Sharing the kinetic energy among the terms of the potential 2 ln r + r^(3/2) in two dimensions

In the continuum in two dimensions, H = −∇² + V(r) (ħ = 1, mass ½), with V(r) = 2 ln r + r^(3/2). Bound the lowest level E for |m| = 1, |m| = 2 and |m| = 4 by splitting H into two one-term problems. Errors, in brackets, are relative to the kinetic energy.

Bounds are rounded outwards (lower ones down, upper ones up), and the scaled levels ε are rounded down. Errors come from the printed numbers.

Give each term a share x of T = −∇². The lowest level of a sum is at least the sum of the lowest levels, which by scaling are 2[ε − ½ ln(2/x)] for 2 ln r and x^(3/7) ε for r^(3/2). Each ε is the level for coefficients of unit size. It depends on λ, where the centrifugal term is (λ² − ¼)/r². Validated node counts bound ε from below. The best shares make ⟨T⟩ equal in the pieces' own ground states. Next, λ²/r² can have its own shares y, so that a piece's kinetic part is proportional to x(−d²/dr² − 1/(4r²)) + yλ²/r², and its own λ is λ√(y/x). The best y make the pieces agree on ⟨1/r²⟩ too. Moments are uncertified, as is a piece's slack, which is its energy in the true state minus its lowest level. Errors are measured from the middle of the true level's interval.

For |m| = 1, λ = 1, and the true level has 4.000042 < E < 4.000043, ⟨T⟩ ≈ 2.15 and ⟨1/r²⟩ ≈ 1.17. With ε = 1.38618 and 3.49335, equal shares give 1.3861 + 2.5955, or E ≥ 3.981 (0.89%), and ⟨T⟩ ≈ 2.00 and 2.22. Shares 0.466 and 0.534 give 1.3156 + 2.6698, or E ≥ 3.985 (0.70%), with ⟨T⟩ ≈ 2.15 and 2.14, and ⟨1/r²⟩ ≈ 1.25 and 1.10. With both kinds of share:
term | x | y | own λ | ε | level | ⟨1/r²⟩ | share of slack
2 ln r | 0.39 | 0.527 | 1.1624 | 1.47629 | 1.31782 | 1.17 | 62%
r^(3/2) | 0.61 | 0.473 | 0.88057 | 3.30861 | 2.67697 | 1.17 | 38%
This sums to E ≥ 3.9947 (0.25%), so y removes 64% of the error. The radial function r exp(−½(r/b)²) has ⟨H⟩ ≈ 2/b² + 0.422784 + 2 ln b + 1.60836b^(3/2). At b = 0.966 that is 2.1433 + 0.3536 + 1.5270, so E ≤ 4.024 (1.1%). The radial function r exp(−½(r/b)^1.7) has ⟨H⟩ ≈ 1.419432/b² + 0.739254 + 2 ln b + 2.0837634b^(3/2). At b = 0.813 that is 2.147502 + 0.325206 + 1.527511, so E ≤ 4.00022 (0.0083%).

For |m| = 2, λ = 2, and the true level has 6.104470 < E < 6.104471, ⟨T⟩ ≈ 2.76 and ⟨1/r²⟩ ≈ 0.483. With ε = 1.84437 and 4.98674, equal shares give 2.3024 + 3.7051, or E ≥ 6.007 (3.5%), and ⟨T⟩ ≈ 2.00 and 3.18. Shares 0.362 and 0.638 give 1.9795 + 4.1131, or E ≥ 6.092 (0.45%), with ⟨T⟩ ≈ 2.76 and 2.76, and ⟨1/r²⟩ ≈ 0.508 and 0.470. With both kinds of share:
term | x | y | own λ | ε | level | ⟨1/r²⟩
2 ln r | 0.28 | 0.398 | 2.3845 | 1.97672 | 1.98733 | 0.483
r^(3/2) | 0.72 | 0.602 | 1.8288 | 4.73688 | 4.11480 | 0.483
This sums to E ≥ 6.1021 (0.086%), so y removes 81% of the error. The radial function r² exp(−½(r/b)^1.7) has ⟨H⟩ ≈ 2.00093366/b² + 1.3092077 + 2 ln b + 2.999971b^(3/2). At b = 0.851 that is 2.762953 + 0.986521 + 2.355111, so E ≤ 6.10459 (0.0043%).

For |m| = 4, λ = 4, and the true level has 9.599450 < E < 9.599451, ⟨T⟩ ≈ 3.94 and ⟨1/r²⟩ ≈ 0.202. With ε = 2.39627 and 7.78024, equal shares give 3.406 + 5.781, or E ≥ 9.18 (11%), and ⟨T⟩ ≈ 2.00 and 4.95. Shares 0.254 and 0.746 give 2.7289718 + 6.8620281, or E ≥ 9.5909 (0.22%), with ⟨T⟩ ≈ 3.94 and 3.94, and ⟨1/r²⟩ ≈ 0.209 and 0.200. With both kinds of share:
term | x | y | own λ | ε | level | ⟨1/r²⟩
2 ln r | 0.18 | 0.27 | 4.8990 | 2.57087 | 2.733794 | 0.202
r^(3/2) | 0.82 | 0.73 | 3.7741 | 7.47423 | 6.864826 | 0.202
This sums to E ≥ 9.59862 (0.021%), so y removes 90% of the error. The radial function r⁴ exp(−½(r/b)^1.8) has ⟨H⟩ ≈ 3.687197/b² + 1.8023412 + 2 ln b + 4.123725b^(3/2). At b = 0.967 that is 3.943151 + 1.735228 + 3.921294, so E ≤ 9.59968 (0.0058%).